Certifying the spin gap of an acyclic C₁₂H₁₄ non-Kekulé diradical in the Pariser–Parr–Pople model

The molecule is C₁₂H₁₄, with the SMILES [CH2]C(=C)C(=C)C(=CC=C)C([CH2])=C. Its 12 carbons, numbered in that order, have one π orbital each, and the 11 bonds are 1–2–3, 4–5, 6–7–8–9, 10–11, 2–4, 4–6, 6–10 and 10–12. The Hamiltonian is H = −t Σ hᵢⱼ + U Σ nᵢ↑nᵢ↓ + Σ Vᵢⱼ(nᵢ − 1)(nⱼ − 1), where hᵢⱼ = Σσ (c†ᵢσ cⱼσ + h.c.) hops along a bond. Here t = 2.4 eV and U = 11.26 eV. The geometry is idealized as flat, with bonds of 1.4 Å and 120° angles; 1–2–4–5, 2–4–6–10, 4–6–7–8, 4–6–10–11 and 6–7–8–9 are trans. The last sum has each pair of atoms once. At r Å apart, Vᵢⱼ is Ohno's form U/√(1 + (Ur/14.4)²) rounded to 0.01 eV, which at the shortest distances gives 7.59 eV at 1.40 Å, 5.25 eV at 2.425 Å and 4.68 eV at 2.80 Å.

For 12 π electrons in this finite lattice model, E(S) is the lowest energy with total spin S. Which spin lies lowest, and by how much?

Bounds are rounded outwards (lower ones down, upper ones up). Gaps and ratios come from the rounded numbers.

The Hückel levels are ±5.405, ±4.102, ±3.394, ±2.210, ±0.958 and 0 (twice) eV, so 12 free electrons leave an open shell, with two in the two orbitals at 0 eV. That level is spanned by |1⟩ − |3⟩ and |11⟩ − |12⟩, which share no atom. Atoms 1, 3, 4, 7, 9 and 10 form one sublattice, against six in the other, so Ovchinnikov's rule suggests S = 0. The table has the first four of the seven possible spins.

S | multiplets | free electrons | E(S) ≤ (Lanczos vector)
0 | 226,512 | −32.14 | −22.7226
1 | 382,239 | −32.14 | −22.7123
2 | 196,625 | −30.22 | −21.3435
3 | 44,044 | −25.80 | −18.2172

The trial states suggest Δ = E(1) − E(0) ≈ 0.0103 eV, but a positive lower bound on Δ needs a lower bound on E(1) above −22.7226 eV. We minimize ⟨H⟩ over moments for which ⟨A†B⟩ is a positive semidefinite matrix, and verify the dual solution in interval arithmetic. The sector enters as ⟨A†Z⟩ = 0 for Z = Σnᵢ − 12 and the total Sᶻ − S and S⁺, which annihilate a multiplet's top state. Moments are averaged over particle–hole conjugation. Rung 0 draws A and B from 1, cᵢσ, nᵢ, nᵢ↑nᵢ↓, cᵢ↑cᵢ↓ and the spins Sᵢ, and each later rung adds a family, all together with adjoints, spin-rotated images and i ↔ j.

rung | added | moments | seconds | E(0) ≥ | E(1) ≥ | Δ ≥ | Δ ≤
0 | – | 312 and 552 | 0.5 | −32.1372 | −32.1372 | −9.4146 | 9.4249
1 | nᵢ↓cᵢ↑ on the 12 atoms | 408 and 750 | 0.7 | −26.9378 | −26.5998 | −3.8772 | 4.2255
2 | c†ᵢσ cⱼσ′ and cᵢσ cⱼσ′ on the 11 bonds | 806 and 1725 | 5.4 | −23.9890 | −23.7985 | −1.0759 | 1.2767
3 | Sᶻᵢcⱼ↑ + S⁻ᵢcⱼ↓ on the 11 bonds | 1108 and 2329 | 10 | −23.4789 | −23.3854 | −0.6628 | 0.7666
4 | nᵢcⱼ↑ on the 11 bonds | 1574 and 3275 | 24 | −23.3010 | −23.2161 | −0.4935 | 0.5887

No rung proves Δ > 0: the last leaves 0.5038 eV between the bounds on E(1), which is 49 times the expected gap. The differences of each rung's two lower bounds, 0.3380, 0.1905, 0.0935 and 0.0849 eV from rung 1 on, are only estimates. At rung 2, a rotation-invariant mixture with only ⟨S²⟩ ≥ 2 has 806 moments and gives E(1) ≥ −23.9769 eV, a loss of 0.1784 eV. Keeping Sᶻ = 1 but dropping the condition on S⁺ gives −23.8264 eV, a loss of 0.0279 eV.

Some uncertified moments at rung 4, beside the trial states', are:

moment | S = 0, optimum | S = 0, trial | S = 1, optimum | S = 1, trial
⟨Sᶻ₁⟩ | 0.000 | 0.000 | 0.265 | 0.290
⟨Sᶻ₂⟩ | 0.000 | 0.000 | −0.055 | −0.068
⟨Sᶻ₃⟩ | 0.000 | 0.000 | 0.265 | 0.287
⟨Sᶻ₄⟩ | 0.000 | 0.000 | 0.008 | 0.011
⟨Sᶻ₅⟩ | 0.000 | 0.000 | 0.008 | −0.019
⟨Sᶻ₆⟩ | 0.000 | 0.000 | 0.015 | 0.019
⟨Sᶻ₇⟩ | 0.000 | 0.000 | 0.003 | −0.022
⟨Sᶻ₈⟩ | 0.000 | 0.000 | 0.001 | 0.008
⟨h₁₂⟩ | 1.229 | 1.242 | 1.236 | 1.244
⟨h₂₃⟩ | 1.230 | 1.250 | 1.237 | 1.251
⟨h₂₄⟩ | 0.725 | 0.631 | 0.695 | 0.624
⟨h₄₅⟩ | 1.518 | 1.600 | 1.520 | 1.609
⟨h₄₆⟩ | 0.818 | 0.731 | 0.829 | 0.724
⟨h₆₇⟩ | 1.371 | 1.448 | 1.370 | 1.457
⟨h₆,₁₀⟩ | 0.789 | 0.673 | 0.759 | 0.666
⟨h₇₈⟩ | 0.953 | 0.849 | 0.955 | 0.845
electrons per orbital at −2.210 | 1.917 | 1.898 | 1.910 | 1.899
electrons per orbital at −0.958 | 1.799 | 1.794 | 1.776 | 1.802
electrons per orbital at 0.000 | 1.000 | 1.000 | 1.000 | 1.000
electrons per orbital at 0.958 | 0.201 | 0.206 | 0.224 | 0.198

For the plain Hubbard model on the same graph, in units of t, the first rungs give these lower bounds on Δ.

model | E(0) ≤ | E(1) ≤ | difference | rung 1 | rung 2 | rung 3
Hubbard, U = 1t | −10.893 | −10.892 | 0.001 | −0.181 | −0.167 | −0.056
Hubbard, U = 2t | −8.889 | −8.885 | 0.004 | −0.488 | −0.410 | −0.144
Hubbard, U = 4t | −6.133 | −6.121 | 0.012 | −0.882 | −0.708 | −0.263